Ground-state bootstrap of two coupled Kerr oscillators and one linear mode with three-photon driving

Bosonic modes a, b and c have, with no cut-off on the number of quanta,
  H = a†²a² + 2a†a − 0.5(a†³ + a³) + b†²b² + 2b†b − 0.5(b†³ + b³) + 4c†c − 0.25(a†b† + ab) − 0.25(b†c† + bc) − 0.25(a†c† + ac).
Bound its lowest eigenvalue E₀ on both sides.

Bounds, including derived ones, are rounded outwards (lower ones down, upper ones up). Widths and growth factors come from the printed numbers.

Means are taken in a ground state, averaged over (a, b) → (b, a) and complex conjugation, so they are real. The equations of motion are
  [a, H] = 2a†a² − 1.5a†² + 2a − 0.25b† − 0.25c†
  [b, H] = 2b†b² − 1.5b†² − 0.25a† + 2b − 0.25c†
  [c, H] = −0.25a† − 0.25b† + 4c
Stationarity, ⟨[O, H]⟩ = 0, gives
  O = a: 2⟨a†a²⟩ − 1.5⟨a²⟩ + 2⟨a⟩ − 0.25⟨b⟩ − 0.25⟨c⟩ = 0
  O = c: −0.25⟨a⟩ − 0.25⟨b⟩ + 4⟨c⟩ = 0
  O = a²: 4⟨a†a³⟩ − 3⟨a†a²⟩ + 6⟨a²⟩ − 0.5⟨b†a⟩ − 0.5⟨c†a⟩ − 3⟨a⟩ = 0
  O = ab: 2⟨a†a²b⟩ + 2⟨b†ab²⟩ − 1.5⟨b†a²⟩ − 1.5⟨b†²a⟩ − 0.25⟨a†a⟩ + 4⟨ab⟩ − 0.25⟨c†a⟩ − 0.25⟨b†b⟩ − 0.25⟨c†b⟩ − 0.25 = 0
  O = c²: −0.5⟨c†a⟩ − 0.5⟨c†b⟩ + 8⟨c²⟩ = 0
No operator lowers the ground energy, so ⟨O†[H, O]⟩ ≥ 0:
  O = a: −2⟨a†²a²⟩ + 1.5⟨a³⟩ − 2⟨a†a⟩ + 0.25⟨ab⟩ + 0.25⟨ac⟩ ≥ 0
  O = a†: 2⟨a†²a²⟩ − 1.5⟨a³⟩ + 6⟨a†a⟩ − 0.25⟨ab⟩ − 0.25⟨ac⟩ + 2 ≥ 0
  O = c: 0.25⟨ac⟩ + 0.25⟨bc⟩ − 4⟨c†c⟩ ≥ 0
  O = c†: −0.25⟨ac⟩ − 0.25⟨bc⟩ + 4⟨c†c⟩ + 4 ≥ 0
  O = a†a: 4.5⟨a³⟩ + 0.25⟨ab⟩ + 0.25⟨ac⟩ ≥ 0
  O = a†b: 2⟨a†²b†a²b⟩ − 2⟨a†b†²ab²⟩ − 1.5⟨b†a³b⟩ + 1.5⟨a†ab³⟩ + 0.25⟨a†a²b⟩ + 4⟨a†b†ab⟩ + 0.25⟨a†abc⟩ − 0.25⟨b†ab²⟩ − 0.25⟨b†abc⟩ − 2⟨b†²b²⟩ + 1.5⟨b³⟩ + 0.5⟨ab⟩ + 0.25⟨bc⟩ ≥ 0

By themselves, squares O†O with O above weight 2 add nothing, since their leading terms can't cancel. They count in the rows that impose both ⟨O†O⟩ ≥ 0 and ⟨O†[H, O]⟩ ≥ 0. The weights are 1 for a and b and 2 for c. The table has the least and greatest ⟨H⟩ that the constraints allow, for all O up to a weight, from exactly checked semidefinite duals. The width between them is relative to 0.304, the best upper bound's gain over the best coherent state, whose energy is about 0.

constraints | free moments | lower | upper | width | seconds
squares only | 32 | −0.3096 | none | — | 0.05
both, weight 2 | 42 | −0.3096 | −0.169 | 0.46 | 0.1
both, weight 3 | 146 | −0.30540 | −0.280 | 0.084 | 2
both, weight 4 | 364 | −0.3044707 | −0.3044638 | 2.3×10⁻⁵ | 54

A trial state with 18 oscillator states a mode gives E₀ ≤ −0.3044689. With constraints left out at weight 3, each bound's distance from the opposite end of the best interval, [−0.3044707, −0.3044689], grows by the factor in brackets:

restriction | lower | upper
O above weight 2 only annihilates | −0.3096 (×5.5) | −0.241 (×2.6)
O above weight 2 has at most one creation operator | −0.3087 (×4.5) | −0.245 (×2.4)
no O above weight 2 mixes modes | −0.3092 (×5.1) | −0.246 (×2.4)
⟨O†[H, O]⟩ ≥ 0 only to weight 2, stationarity kept | −0.3082 (×4.0) | −0.242 (×2.6)
⟨O†O⟩ only to weight 2 | −0.3096 (×5.5) | −0.177 (×5.2)

With ⟨H⟩ at most the trial state's energy, the constraints bound other means, beside uncertified values.

mean of | certified at weight 3 | an optimum with squares only
a†a | [0.0431, 0.0443] | 0.045
c†c | [0.00390, 0.00403] | 0.0040
a†²a² | [0.0772, 0.0788] | 0.082
a† + a | [−0.0002, 0.0013] | 0.00051
a†² + a² | [0.0002, 0.0020] | 0.0013
a†b + b†a | [0.0029, 0.0057] | 0.0046
a†b† + ab | [0.1500, 0.1523] | 0.16
a†b†ab | [0.0070, 0.0090] | 0.13

The vacuum gives E₀ ≤ 0. On the Fock states |0, 0, 0⟩, |0, 3, 0⟩, |1, 0, 1⟩, |1, 1, 0⟩, |3, 0, 0⟩,
  H = [0, −0.5√6, −0.25, −0.25, −0.5√6; −0.5√6, 12, 0, 0, 0; −0.25, 0, 6, 0, 0; −0.25, 0, 0, 4, 0; −0.5√6, 0, 0, 0, 12],
and the vector (1, 0.1, 0.04, 0.06, 0.1) gives E₀ ≤ −0.269. The ratio ⟨a†²a²⟩/⟨a†a⟩² is in [39.3, 42.5], so the quanta are bunched. The covariance of a†a and b†b is positive, in [0.0050, 0.0072].